Casimir bounds for Ni₁₀Cu₆ as a 16-site fragment of the honeycomb lattice

Sites 1, 4, 7, 10, 13, 16 are Cu²⁺ (s = 1/2); sites 2, 3, 5, 6, 8, 9, 11, 12, 14, 15 are Ni²⁺ (s = 1). H = Σ J Sᵢ·Sⱼ over 17 bonds (model values, cm⁻¹):
J = 60 on 1–2, 3–10, 4–11, 6–13, 7–14, 15–16
J = 40 on 1–4, 13–16
J = 20 on 2–5, 3–4, 5–6, 5–12, 7–8, 9–10, 11–12, 12–15, 13–14
Bound E₀, the lowest of its 3,779,136 energies, by splitting H into solvable pieces.

Bounds are rounded outwards (lower ones down, upper ones up). Gaps, the slack and its shares come from the printed numbers.

If H is a sum of pieces, E₀ is at least the sum of their lowest eigenvalues. S(A) sums the spins on the sites A, so S(A)² = Σ s(s+1) + 2Σ Sᵢ·Sⱼ. Two such spins of sizes a and b, coupled to c (written a ⊗ b → c), have S(A)·S(B) = [c(c+1) − a(a+1) − b(b+1)]/2. Images are under (1 16)(2 15)(3 14)(4 13)(5 12)(6 11)(7 10)(8 9).

Minimizing each bond, E₀ ≥ −6×60×(1/2)×(1 + 1) − 2×40×(1/2)×(1/2 + 1) − 5×20×1×(1 + 1) − 4×20×(1/2)×(1 + 1) = −700. That would need S₅·S(2,6,12) = −3×2 = −6, below its minimum −4.

A star is a site with some of its neighbours. A linear program shares the couplings among stars:
  10 S₅·S(2,6,12) ≥ −10×1×(3 + 1) = −40; likewise S₁₂·S(5,11,15)
  40 S₄·S(1,11) ≥ −40×(1/2)×(3/2 + 1) = −50; likewise S₁₃·S(6,16)
  20 S₄·S(3,11) ≥ −20×(1/2)×(2 + 1) = −30; likewise S₁₃·S(6,14)
  10 S₅·S(2,6) ≥ −10×1×(2 + 1) = −30; likewise S₁₂·S(11,15)
  20 S₇·S(8,14) ≥ −20×(1/2)×(2 + 1) = −30; likewise S₁₀·S(3,9)
  60 S₁·S₂ ≥ −60×(1/2)×(1 + 1) = −60; likewise S₁₅·S₁₆
  40 S₃·S₁₀ ≥ −40×(1/2)×(1 + 1) = −40; likewise S₇·S₁₄
Pairs in several pieces get their full J: 2×10 = 20 on 2–5, 5–6, 5–12; 40 + 20 = 60 on 3–10, 4–11 (and pairs equivalent by symmetry). So E₀ ≥ −2×40 − 2×50 − 2×30 − 2×30 − 2×30 − 2×60 − 2×40 = −560.

Any state's mean energy bounds E₀ from above. A collinear state with 2, 4, 6, 8, 10, 12, 14, 16 down satisfies every bond and gives −6×30 − 5×20 − 6×10 = −340. In a coupled state Sᵢ acts as gᵢS(A) (projection theorem), with g = 1 at first. Joining A to B adds the energy K times the product S(A)·S(B), where K = Σ J gᵢgⱼ over the bonds between them:
  S₇ with S₁₄, 1/2 ⊗ 1 → 1/2: product (0.75 − 0.75 − 2)/2 = −1, K = 60, energy −60; g scales by (0.75 − 1)/0.75 = −1/3 and 4/3.
  S₄ with S₁₁, 1/2 ⊗ 1 → 1/2: product (0.75 − 0.75 − 2)/2 = −1, K = 60, energy −60; g scales by (0.75 − 1)/0.75 = −1/3 and 4/3.
  S₆ with S₁₃, 1 ⊗ 1/2 → 1/2: product (0.75 − 2 − 0.75)/2 = −1, K = 60, energy −60; g scales by (2 − 1)/0.75 = 4/3 and −1/3.
  S₁₅ with S₁₆, 1 ⊗ 1/2 → 1/2: product (0.75 − 2 − 0.75)/2 = −1, K = 60, energy −60; g scales by (2 − 1)/0.75 = 4/3 and −1/3.
  S(4,11) with S₅, 1/2 ⊗ 1 → 3/2: product (3.75 − 0.75 − 2)/2 = 0.5, K = 0, energy 0; g scales by (0.75 + 0.5)/3.75 = 1/3 and 2/3.
  S₁ with S₂, 1/2 ⊗ 1 → 1/2: product (0.75 − 0.75 − 2)/2 = −1, K = 60, energy −60; g scales by (0.75 − 1)/0.75 = −1/3 and 4/3.
  S₃ with S₁₀, 1 ⊗ 1/2 → 1/2: product (0.75 − 2 − 0.75)/2 = −1, K = 60, energy −60; g scales by (2 − 1)/0.75 = 4/3 and −1/3.
  S(3,10) with S₉, 1/2 ⊗ 1 → 3/2: product (3.75 − 0.75 − 2)/2 = 0.5, K = 20×(−1/3) = −20/3, energy −10/3; g scales by (0.75 + 0.5)/3.75 = 1/3 and 2/3.
  S(3,9,10) with S₈, 3/2 ⊗ 1 → 1/2: product (0.75 − 3.75 − 2)/2 = −2.5, K = 0, energy 0; g scales by (3.75 − 2.5)/0.75 = 5/3 and −2/3.
  S(4,5,11) with S(15,16), 3/2 ⊗ 1/2 → 2: product (6 − 3.75 − 0.75)/2 = 0.75, K = 0, energy 0; g scales by (3.75 + 0.75)/6 = 3/4 and 1/4.
  S(1,2) with S₁₂, 1/2 ⊗ 1 → 3/2: product (3.75 − 0.75 − 2)/2 = 0.5, K = 0, energy 0; g scales by (0.75 + 0.5)/3.75 = 1/3 and 2/3.
  S(3,8,9,10) with S(7,14), 1/2 ⊗ 1/2 → 0: product (0 − 0.75 − 0.75)/2 = −0.75, K = 20×(−2/3)×(−1/3) = 40/9, energy −10/3.
  S(4,5,11,15,16) with S(6,13), 2 ⊗ 1/2 → 3/2: product (3.75 − 6 − 0.75)/2 = −1.5, K = 20×(1/2)×(4/3) + 40×(−1/3)×(−1/12) = 130/9, energy −65/3; g scales by (6 − 1.5)/3.75 = 6/5 and −1/5.
  S(1,2,12) with S(4,5,6,11,13,15,16), 3/2 ⊗ 3/2 → 0: product (0 − 3.75 − 3.75)/2 = −3.75, K = 40×(−1/9)×(−1/10) + 20×(4/9)×(3/5) + 20×(3/5)×(2/3) + 2×20×(2/5)×(2/3) = 220/9, energy −275/3.
So E₀ ≤ −6×60 − 2×10/3 − 65/3 − 275/3 = −480, with S = 0.

method | certified E₀ | relative gap to −508.31
17 bonds | ≥ −700.00 | 38%
+ 26 stars | ≥ −560.00 | 10%
+ mixtures of S(A)², S(B)², S(A)·S(B) on pairs, ≤ 6 connected sites, stars or bicliques (0.4 s) | ≥ −560.00 | 10%
SDP, ⟨O†O⟩ ≥ 0 for O linear in the spins (64 moments, <0.1 s) | ≥ −798.89 | 57%
collinear | ≤ −340.00 | 33%
coupled | ≤ −480.00 | 5.6%
matrix-product state (80 multiplets kept, S = 0, 1 s) | ≤ −508.31 | 0

Uncertified ⟨Sᵢ·Sⱼ⟩, averaged over images, in the matrix-product state (coupled state in brackets): −0.958 (−1.000) on 1–2, −0.182 (−0.042) on 1–4, −1.266 (−1.000) on 2–5, −0.358 (0.000) on 3–4, −0.951 (−1.000) on 3–10, −0.913 (−1.000) on 4–11, −1.283 (−1.000) on 5–6, −1.098 (−1.500) on 5–12, −0.423 (−0.167) on 7–8. The last split's slack, −508.31 + 560 = 51.69, divides among its pieces by how far their means in that state (from unrounded correlations) exceed their minima:
piece | mean | minimum | share with images
40 S₄·S(1,11) | −43.8 | −50 | 24%
20 S₄·S(3,11) | −25.4 | −30 | 18%
10 S₅·S(2,6) | −25.5 | −30 | 17%
10 S₅·S(2,6,12) | −36.5 | −40 | 14%
20 S₇·S(8,14) | −27.5 | −30 | 10%
60 S₁·S₂ | −57.5 | −60 | 10%
40 S₃·S₁₀ | −38.0 | −40 | 8%
Rounding makes the shares total 101%.